Is there a gap in a qutrit chain with the moves 01 ↔ 02 ↔ 11, 10 ↔ 22 and 12 ↔ 20?

Each site of an infinite chain has the states |0⟩, |1⟩, |2⟩, and H = Σhᵢ, where hᵢ acts on 2 consecutive sites as P₁ + P₂ + P₃, with orthogonal projectors on
P₁: 3|01⟩ − |02⟩ + |11⟩
P₂: |10⟩ − 3|22⟩
P₃: |12⟩ − 2|20⟩
Bound Δ, the infimum of the positive spectrum over all finite defects and domain walls between zero-energy states.

All bounds are rounded outwards (lower ones down, upper ones up).

Up to period 3, the repeating pattern on which no term acts is 0.

Upper bounds. H maps a finite defect in such patterns only to other shapes and positions of it, and any positive level among these is at least Δ (z is the Bloch phase per step, tried at ±1). A search of hundreds of defects for low levels gave this example:
- …000 22112 000… reaches more than 1000 shapes. Keeping 3, 10, 40, 200, 1000 of them, always adding the narrowest neighbour (widths up to 5, 5, 5, 6, 7), and minimizing ⟨H²⟩/⟨H⟩, which ignores zero modes, gives Δ ≤ 1.72, 0.0980, 0.0620, 0.0600, 0.0600, the last at z = −1.

On 3 sites, h₁+h₂ splits the strings on which it acts into connected classes:
the 10 strings connected to 001: eigenvalues 0 (×4), 0.0943, 0.672, 0.763, 1.24, …
the 13 strings connected to 010: eigenvalues 0 (×3), 0.134, 0.352, 0.587, 0.612, …
100 212 220: [[1,0,−3], [0,2,−4], [−3,−4,17]]/10, characteristic polynomial x(25x² − 50x + 7), eigenvalues 0, (5 − 3√2)/5, (5 + 3√2)/5

Lower bounds. Let εₘ be the least nonzero level of m consecutive terms with open ends. Terms more than 1 apart commute, so their products are ≥ 0, and ‖h‖ ≤ 1. Squaring the block and adding its translates, as Knabe did, then gives Δ ≥ (mεₘ − 1)/(m − 1), which no length below makes positive. A semidefinite program also looks for a γ for which H² − γH splits into positive m-term pieces and positive distant products, so Δ ≥ γ.
m | largest matrix | εₘ ≥ | in the class of | unknowns in the program | γ | seconds
2 | 13 | 0.0943 | 001 | 3 | fails (≈ −0.81) | 0.02
3 | 80 | 0.0252 | 0001 | 79 | fails (≈ −0.24) | 0.1
4 | 242 | 0.00002 | 00001 | 2628 | fails (≈ −0.055) | 6

So Δ ≤ 0.0600, and none of these lower bounds is positive.